Closed-walk bounds for the Kitaev model on a 1/4-depleted square lattice, K = (3, 1)

Spins 1/2, with their three Pauli matrices Γ, sit on an infinite square lattice with 1/4 of its sites removed. Its 2D cell has three sites (A1, A2, B), and A2(1,0) is A2 shifted by (1,0) cells. Each cell's four bonds form two symmetry classes:
class 1, K₁ = 3: A1–A2, A1–A2(1,0) (making chains)
class 2, K₂ = 1: A1–B(0,−1), A2–B (making three-site paths)
A site uses a different Γ for each of its bonds in H = Σ K ΓᵢΓⱼ. Bound the ground-state energy per site, e, without assuming a flux sector.

Bounds are rounded outwards (lower ones down, upper ones up). Gaps come from the printed bounds.

Kitaev's mapping turns H into free Majorana fermions with conserved bond signs uᵢⱼ = −uⱼᵢ = ±1. For the best signs, e = −⟨|ε|⟩/2, averaged over the eigenvalues ε of Mᵢⱼ = iKuᵢⱼ. Row sums show |ε| ≤ 7. The moments μₙ = ⟨εⁿ⟩ count closed walks, and odd loops cancel against their reverses. Let w₁, w₂ be the mean product of iu around these loops, from −1 (π flux) to 1:
w₁: A1–A2–B–A1(0,1)–A2(1,1)–A1(1,1)–B(1,0)–A2(1,0), one octagon a cell
w₂: A1–A2–B–A1(0,1)–A2(1,1)–A1(1,1)–A2(2,1)–A1(2,1)–B(2,0)–A2(2,0)–A1(1,0)–A2(1,0), one dodecagon a cell
With ΣK² = 19 at A1 and 2 at B,
  μ₂ = 40/3
  μ₄ = 1124/3
  μ₆ = 35548/3
  μ₈ = 1183388/3 + 432w₁
  μ₁₀ = 40564720/3 + 42120w₁
  μ₁₂ = 1417220084/3 + 2803896w₁ + 52488w₂

Cauchy–Schwarz gives e ≥ −√μ₂/2 ≥ −1.8258. An even polynomial that touches t = |ε| from above at 3/2 and 11/2 uses more:
  249381 + 140860t² − 4688t⁴ + 64t⁶ − 362208t = (2t − 3)²(2t − 11)²(229 + 56t + 4t²) ≥ 0.
Averaging gives 362208⟨|ε|⟩ ≤ 3388303/3 for any flux. So e ≥ −3388303/2173248 > −1.5591.

For a trial sector, take u = 1 along each bond as listed, but −1 on A1–B(0,−1), repeated by (1,1) and (1,−1). Then w₁ = −1 and w₂ = 1, and this sector has μ₄ = 1124/3 and μ₆ = 35548/3. Hölder's inequality gives e ≤ −√(μ₂³/μ₄)/2 ≤ −1.2576, and polynomials under |ε| of degree 8, 12, 16, 20 and 60 give −1.3564, −1.3896, −1.4071, −1.4180 and −1.4487. An uncertified band sum is −1.4534.

Any even polynomial above |ε| on [0, 7] bounds e from below once every loop is given its worst flux. A linear program picks one of each degree, and Sturm's theorem checks it. The last two columns describe the uncertified optimum, and like the gap they use the loop relations.
degree | loop types | e ≥ | with loop relations | relative gap to −1.4487 | touches at t | w₁, w₂
2 | 0 | −1.8258 | −1.8258 | 26% | 3.7 | –
4 | 0 | −1.6794 | −1.6794 | 16% | 2.8, 7.0 | –
6 | 0 | −1.5548 | −1.5548 | 7.3% | 1.7, 5.7 | –
8 | 1 | −1.5329 | −1.5329 | 5.8% | 1.5, 5.4, 7.0 | −1
10 | 1 | −1.4993 | −1.4993 | 3.5% | 1.1, 4.3, 5.9 | −1
12 | 2 | −1.4926 | −1.4919 | 3.0% | 1.0, 4.0, 5.9, 7.0 | −1, 1
14 | 3 | −1.4798 | −1.4784 | 2.1% | 0.8, 3.3, 5.1, 6.0 | −1, 1
16 | 5 | −1.4773 | −1.4753 | 1.8% | 0.8, 3.1, 4.9, 6.0, 7.0 | −1, 1
18 | 8 | −1.4712 | −1.4690 | 1.4% | 0.7, 2.7, 4.3, 5.5, 6.1 | −1, 1
20 | 16 | −1.4704 | −1.4672 | 1.3% | 0.7, 2.6, 4.1, 5.4, 6.1, 7.0 | −1, 1
Two loops of type 1 merge into one of type 2, whose sign is their product. That relation requires −2w₁ − w₂ ≤ 1. Without the relations, the optimum at degree 12 has w₁ = −1 and w₂ = −1, which makes the left side 3.

The best lower bound is the table's entry for degree 20 with loop relations, from a separate polynomial that isn't printed. So −1.4672 ≤ e ≤ −1.4487. The 0.0185 between the bounds is too wide for this energy argument to fix the sign of w₁ or w₂.